Two strictly correlated electrons in a triple dot

In the continuous plane, the density ρ is a sum of normalized Gaussians ∝ exp(−a|r − R|²) with centres R on the z axis: weight 1 with a = 1 at z = 0, weight 0.5 with a = 2 at z = 2.5 and weight 0.5 with a = 1 at z = 4.5. At distance d the two electrons repel with 1/d. V is the least mean repulsion of any plan, a joint distribution of their positions with density ρ.

Bounds on V are rounded outwards (lower ones down, upper ones up). Percentages come from the printed numbers.

Let s be the distance from the z axis. Each electron has ⟨z⟩ = 1.75, a variance of 4.00 in z, and ⟨s²⟩ = 0.438. The mean d² is at most 4(4.00 + 0.438), which would need a fixed centre of mass. As 1/d is falling and convex in d², V ≥ 0.237, which misses by 12% of V (in percentages, the best upper bound below stands for V). Independent electrons would repel by 0.740 (uncertified).

Putting them on opposite sides of the axis keeps ρ and maximizes d² = (z − z′)² + (s + s′)², which leaves a transport problem in the half-plane of (z, s). On a mesh, a plan that pairs cells gives an upper bound. A bilinear Kantorovich potential with u(r) + u(r′) ≤ 1/d everywhere gives V ≥ ∫ρu. Both allow for the curvature of 1/d, at most 2/d³, inside the cells, and for the density beyond the mesh.
cells | V ≥ | V ≤ | gap/V | time
18×6 | 0.2526 | 0.2727 | 7.5% | 0.2 s
30×10 | 0.2662 | 0.2707 | 1.7% | 0.5 s
48×16 | 0.26878 | 0.27005 | 0.47% | 3 s
72×24 | 0.26935 | 0.26986 | 0.19% | 41 s
108×36 | 0.269548 | 0.269776 | 0.085% | 620 s

Moving the dots, with their shapes fixed (72×24 cells):
centres | V ≥ | V ≤
0, 0.625, 1.125 | 0.5488 | 0.5508
0, 1.25, 2.25 | 0.4314 | 0.4328
0, 3.75, 6.75 | 0.1901 | 0.1905

The rest is uncertified, from the finest mesh. For an electron at a given z, the table has the density per unit length, the mean number to its left, its partner's mean position and distance, u on and off the axis, and half the Hartree potential on the axis, which an independent partner would give. Only the potentials' slopes are comparable.
z | per length | number to the left | partner's z | distance | u, s = 0 | u, s = 0.5 | ½v_H
−1 | 0.21 | 0.08 | 2.2 | 3.3 | 0.091 | 0.086 | 0.69
−0.5 | 0.44 | 0.24 | 2.6 | 3.3 | 0.136 | 0.130 | 0.92
0 | 0.56 | 0.50 | 3.5 | 3.7 | 0.174 | 0.170 | 1.04
0.5 | 0.44 | 0.76 | 4.3 | 4.2 | 0.202 | 0.198 | 0.98
1 | 0.21 | 0.92 | 4.7 | 4.2 | 0.227 | 0.223 | 0.82
1.5 | 0.11 | 0.99 | 4.4 | 4.2 | 0.252 | 0.247 | 0.76
2 | 0.25 | 1.08 | −0.9 | 3.3 | 0.238 | 0.226 | 0.87
2.5 | 0.41 | 1.25 | −0.5 | 3.3 | 0.194 | 0.184 | 0.97
3 | 0.27 | 1.43 | −0.2 | 3.4 | 0.149 | 0.142 | 0.86
3.5 | 0.16 | 1.53 | −0.005 | 3.7 | 0.109 | 0.104 | 0.72
4 | 0.22 | 1.62 | 0.2 | 4.0 | 0.076 | 0.072 | 0.70
4.5 | 0.28 | 1.75 | 0.4 | 4.3 | 0.047 | 0.044 | 0.69
5 | 0.22 | 1.88 | 0.7 | 4.4 | 0.020 | 0.018 | 0.60
5.5 | 0.10 | 1.96 | 1.2 | 4.5 | −0.005 | −0.007 | 0.46

The plan has a correlation coefficient of −0.60 along the axis and −0.86 across it. Its mean d² is 14.42, against the limit of 17.8, and d has mean 3.767 and spread 0.48. With 0.96 electrons below z = 1.25, both lie on one side of it with probability 0.04; the least possible is 0.04, and independence gives 0.50.